Frustrating spins 3/2 and 5/2 on a triangle with a dangling site on each vertex

Sites 1, 2, 3 have spin s = 3/2; sites 4, 5, 6 have spin s = 5/2. H = Σ J Sᵢ·Sⱼ over 6 bonds:
J = 3 on 1–2, 2–3
J = 2 on 1–4, 2–5, 3–6
J = x on 1–3
As x rises from 0, bound the first point x* at which the ground state's total spin changes.

Bounds are rounded outwards (lower ones down, upper ones up), and the intercepts and slopes of the states' lines are rounded up. Percentages come from the printed bounds.

Write H = A + xB. For x ≤ 0, Lieb–Mattis applies to the sublattices {1,3,5} and {2,4,6}, of spins 2×3/2 + 5/2 = 11/2 and 3/2 + 2×5/2 = 13/2, so S = 1. Let E be the lowest energy with S = 1, and F that of the other 12 sectors. Certified diagonalization (<0.1 s) gives, at x = 0:
S | multiplets | energy ≥ | slope ⟨B⟩ ≤
0 | 52 | −41.921 | 1.452
1 | 147 | −43.368 | 1.850
2 | 215 | −42.645 | 1.856
3 | 247 | −41.480 | 1.868
4 | 243 | −39.742 | 1.895
The 8 sectors left out have energy ≥ −37.183.

Split B into solvable pieces:
  S₁·S₃ ≥ −(3/2)×(3/2 + 1) = −3.75
So B ≥ −3.75. By Weyl, F ≥ −42.645 − 3.75x while E's state at x = 0 gives E ≤ −43.367 + 1.85x, so x* ≥ 0.722/5.6 ≥ 0.128.

E and F are concave, so they lie above their chords and below their states' lines ⟨A⟩ + x⟨B⟩. The spin holds while one of E's lines is under F's chords, and has changed once one of F's lines is under E's chords. A coarse scan first finds the spin changed at x = 3, so start there.
x = 3: E ≥ −40.713 with line −36.648 − 1.354x, and F ≥ −41.152 (S = 0) with line −37.214 − 1.312x.
  −43.367 + 1.85x minus F's chord is −0.722 at 0 and 3.335 at 3, so x* ≥ 3×0.722/4.057 ≥ 0.53.
  −37.214 − 1.312x minus E's chord is 6.154 at 0 and −0.437 at 3, so x* ≤ 3×6.154/6.591 ≤ 2.81.
x = 2: E ≥ −40.542 with line −41.774 + 0.617x, and F ≥ −40.374 (S = 0) with line −39.979 − 0.196x.
  −43.367 + 1.85x minus F's chord is −0.722 at 0 and 0.707 at 2, so x* ≥ 2×0.722/1.429 ≥ 1.01.
  −37.214 − 1.312x minus E's chord is 0.704 at 2 and −0.437 at 3, so x* ≤ 2 + 1×0.704/1.141 ≤ 2.62.
x = 1.5: E ≥ −40.995 with line −42.73 + 1.158x, and F ≥ −40.422 (S = 0) with line −40.989 + 0.379x.
  [0, 1.5] is safe: at worst, where two of E's lines meet at 0.637/0.692, −41.664 < −41.281.
  [1.5, 2] is safe: at worst, at 2, −40.540 < −40.374.
  −41.774 + 0.617x minus F's chord is −0.166 at 2 and 1.229 at 3, so x* ≥ 2 + 1×0.166/1.395 ≥ 2.11.
x = 2.5: E ≥ −40.413 with line −40.089 − 0.129x, and F ≥ −40.622 (S = 0) with line −38.643 − 0.791x.
  −41.774 + 0.617x minus F's chord is −0.166 at 2 and 0.3905 at 2.5, so x* ≥ 2 + 0.5×0.166/0.5565 ≥ 2.14.
  −38.643 − 0.791x minus E's chord is 0.317 at 2 and −0.2075 at 2.5, so x* ≤ 2 + 0.5×0.317/0.5245 ≤ 2.31.
x = 2.2: E ≥ −40.4455 with line −41.1898 + 0.3384x, and F ≥ −40.4365 (S = 0) with line −39.4729 − 0.4379x.
  [2, 2.2] is safe: at worst, at 2.2, −40.445 < −40.437.
  −41.1898 + 0.3384x minus F's chord is −0.00882 at 2.2 and 0.2782 at 2.5, so x* ≥ 2.2 + 0.3×0.00882/0.28702 ≥ 2.2092.
  −39.4729 − 0.4379x minus E's chord is 0.00922 at 2.2 and −0.15465 at 2.5, so x* ≤ 2.2 + 0.3×0.00922/0.16387 ≤ 2.2169.
x = 2.22: E ≥ −40.439 with line −41.1245 + 0.3089x, and F ≥ −40.4455 (S = 0) with line −39.4197 − 0.462x.
  −41.1898 + 0.3384x minus F's chord is −0.00882 at 2.2 and 0.006948 at 2.22, so x* ≥ 2.2 + 0.02×0.00882/0.015768 ≥ 2.2111.
  −39.4197 − 0.462x minus E's chord is 0.0094 at 2.2 and −0.00634 at 2.22, so x* ≤ 2.2 + 0.02×0.0094/0.01574 ≤ 2.2120.

So 2.2111 ≤ x* ≤ 2.2120. The width is 0.041% of the lower end, and Weyl's bound reached 5.8% of that end. To first order in x, S = 0 would cross at (−41.921 + 43.368)/(1.85 − 1.452) ≈ 3.64. Classical spins start to cant near 1.50. Further diagonalization finds a ground state with S = 0 at x = 2.22, 3 and 4; S = 1 at x = 6, 10 and 20.